Relaxation rate of a kinetically constrained spin chain

In equilibrium the sites of an infinite chain independently hold 0 or 1, with probabilities 1/2 and 1/2. Site i is redrawn at rate 1 in the surroundings 0·00, 0·10, 1·10, 1·11 and at rate 2 in the surroundings 0·11 (the dot is site i), and is frozen otherwise. Bound the generator's gap Δ.

All bounds are rounded outwards (lower ones down, upper ones up). The percentage width comes from the printed bounds, as does the percentage after “at least”, which is rounded down.

Minus the generator is H = Σhᵢ, where hᵢ = g(1 − average over site i), and the rate g depends on the context, which is written with a dot for that site. A site with 11 on its right is always mobile, so that string can spread to free any site, and only constants are invariant.

On 2 free sites (in parentheses) between fixed ones, the nonzero blocks of H are
0(00,01,10,11)00 (and 1 more with this spectrum): [[2,−1,−1,0], [−1,2,0,−1], [−1,0,1,0], [0,−1,0,1]]/2, characteristic polynomial x(x − 1)(2x² − 4x + 1), eigenvalues 0, (2 − √2)/2, 1, (2 + √2)/2
0(00,10)01 (and 2 more with this spectrum): [[1,−1], [−1,1]]/2, eigenvalues 0, 1
0(00,01,10,11)10: [[1,−1,0,0], [−1,3,0,−2], [0,0,1,−1], [0,−2,−1,3]]/2, characteristic polynomial x(x − 1)(x² − 3x + 1), eigenvalues 0, (3 − √5)/2, 1, (3 + √5)/2
0(00,01,10,11)11: [[2,−2,0,0], [−2,4,0,−2], [0,0,1,−1], [0,−2,−1,3]]/2, characteristic polynomial x(2x³ − 10x² + 13x − 4), eigenvalues 0, 0.449, 1.43, 3.12
1(00,01,11)00: [[1,−1,0], [−1,2,−1], [0,−1,1]]/2, eigenvalues 0, 1/2, 3/2
1(00,01,10,11)11: [[2,−2,0,0], [−2,3,0,−1], [0,0,1,−1], [0,−1,−1,2]]/2, characteristic polynomial x(4x³ − 16x² + 17x − 4), eigenvalues 0, 0.329, 1.26, 2.41

On 3 free sites, the slowest blocks of H are
1(000,001,010,011,100,101,110,111)00: [[2,−1,−1,0,0,0,0,0], [−1,2,0,−1,0,0,0,0], [−1,0,2,0,0,0,−1,0], [0,−1,0,2,0,0,0,−1], [0,0,0,0,1,−1,0,0], [0,0,0,0,−1,2,0,−1], [0,0,−1,0,0,0,1,0], [0,0,0,−1,0,−1,0,2]]/2, characteristic polynomial x(x − 1)(2x² − 4x + 1)(8x⁴ − 32x³ + 40x² − 16x + 1), eigenvalues 0, 0.0761, (2 − √2)/2, 0.617, 1, …
1(000,001,010,011,100,101,110,111)10: [[1,−1,0,0,0,0,0,0], [−1,3,0,−2,0,0,0,0], [0,0,2,−1,0,0,−1,0], [0,−2,−1,4,0,0,0,−1], [0,0,0,0,1,−1,0,0], [0,0,0,0,−1,2,0,−1], [0,0,−1,0,0,0,2,−1], [0,0,0,−1,0,−1,−1,3]]/2, characteristic polynomial x(x − 1)²(x − 2)(4x⁴ − 20x³ + 27x² − 10x + 1), eigenvalues 0, 0.164, 0.345, 1 (×2), 1.45, …

A short certificate, checked exactly, is M = 0.2{h₁,h₂} + 0.34{h₂,h₃} + 0.32{h₃,h₄} + 0.14{h₄,h₅} + 0.35{h₁,h₃} + 0.45{h₂,h₄} + 0.2{h₃,h₅} + 0.65{h₁,h₄} + 0.35{h₂,h₅} + {h₁,h₅} + ΣᵢΣ_P aᵢ(P) g(P) Pᵢ ≥ 0, where h = Σg(P) P, with one projector P for each context:
context | g | a₁, a₂, a₃, a₄, a₅ | g − Σa
0·00 | 1 | 0, 0.22, 0.4, 0.2, 0.08 | 0.1
0·10 | 1 | 0, 0.25, 0.35, 0.25, 0.05 | 0.1
0·11 | 2 | 0.25, 0.45, 0.7, 0.38, 0.12 | 0.1
1·10 | 1 | 0.08, 0.28, 0.28, 0.2, 0.06 | 0.1
1·11 | 1 | 0.13, 0.3, 0.24, 0.17, 0.06 | 0.1
The anticommutators have total weight 1 at each distance up to 4, as in H², and farther terms commute and have products ≥ 0. So the translates of M add up to at most H² − 0.1H, and Δ ≥ 0.1.

Upper bounds. A test function Σₓe^(ikx)uₓ gives Δ ≤ f/S, its Dirichlet form over its variance, per site. Below, [w] is 1 where the string w occurs and 0 elsewhere. For u = [10] at k = π, f sums probability × rate × |change|² over one direction of each move that contributes: 0(1→0)00 1/16 × 1/2 × 1; 1(1→0)1 1/8 × 1/2 × 1. S is the Fourier sum of the covariances at all distances. The best few distinct bounds from each length of string, with k the best multiple of π/2 or π/3 for each u:
u | mean | covariance at distance 0, 1, … | k | S | f | Δ ≤
[0] | 1/2 | 1/4 | 0 | 1/4 | 3/16 | 3/4
[00] | 1/4 | 3/16, 1/16 | 0 | 5/16 | 7/32 | 7/10
[10] | 1/4 | 3/16, −1/16 | π | 5/16 | 3/32 | 3/10
[100] | 1/8 | 7/64, −1/64, −1/64 | π | 7/64 | 1/16 | 4/7
[101] | 1/8 | 7/64, −1/64, 1/64 | π | 11/64 | 1/8 | 8/11
[1010] | 1/16 | 15/256, −1/256, 3/256, −1/256 | π | 25/256 | 5/64 | 4/5
[10101] | 1/32 | 31/1024, −1/1024, 7/1024, −1/1024, … | π | 51/1024 | 7/128 | 56/51
[100010] | 1/64 | 63/4096, −1/4096, −1/4096, −1/4096, … | π | 73/4096 | 21/1024 | 84/73
Optimizing u on 2, 3, 7, 9 sites (2, 4, 64, 256 parameters, 0.3 s) gives Δ ≤ 0.287, 0.218, 0.19497, 0.19495 at k = π.

Lower bounds. Let εₘ be the least nonzero level of m consecutive terms with the worst fixed boundary. Terms more than 2 apart commute, so their products are ≥ 0, and ‖h‖ ≤ 2. Squaring the block and adding its translates, as Knabe did, then gives Δ ≥ (mεₘ − 2² × 2)/(m − 2), which no length below makes positive. More flexibly, a semidefinite program makes Σᵢⱼhᵢhⱼ/(m − |i − j|) − γΣhᵢ/m + Y⊗1 − 1⊗Y ≥ 0 on the block, where Y acts on the excited states of m − 1 terms, within each class of strings that they connect. Over all translates Y cancels and only distant products are missing, so H² ≥ γH and Δ ≥ γ.
m | largest matrix | εₘ ≥ | that boundary | unknowns in Y | γ | seconds
3 | 8 | 0.0761 | 1…00 | 36 | fails (≈ −0.052) | 0.03
4 | 16 | 0.0761 | 1…01 | 189 | 0.165 | 0.08
5 | 32 | 0.1082 | 1…01 | 832 | 0.1925 | 0.3
6 | 64 | 0.1204 | 1…01 | 3456 | 0.19462 | 11
7 | 128 | 0.1275 | 1…01 | – | not run | 0.07
8 | 256 | 0.1311 | 1…01 | – | not run | 0.2

What mattered at m = 5. Each version of that inequality is limited by a worst block state (uncertified), whose products at distance 0, 1, … add up to about the best γ, in units of its energy. With Y = 0 it has 16, 38, 27, 19, ≈0% of its energy on successive terms, whereas Y forces equal shares.
version | % of its energy in the leading contexts | products by distance | γ
Y = 0 | 1·11: 45, 0·11: 23, 0·10: 17, 1·10: 14, the rest: 1 | 1.233, −1.446, 0.108, 0.003, ≈0 | none
no products beyond distance 2 | 1·11: 33, 0·00: 28, 0·10: 23, 0·11: 9, the rest: 7 | 1.0880, −0.9943, 0.0008 | 0.0945
full | 1·11: 41, 0·00: 29, 0·10: 19, 1·10: 7, the rest: 4 | 1.045, −0.982, 0.065, 0.056, 0.008 | 0.1925

So 0.19462 ≤ Δ ≤ 0.19495, a width of 0.17% of the upper bound. The level ε₈ ≤ 0.1312, with 5, 13, 11, 9, 23, 29, 10, ≈0% of its energy on successive terms, lies at least 32% below Δ: the ends put it inside the bulk gap.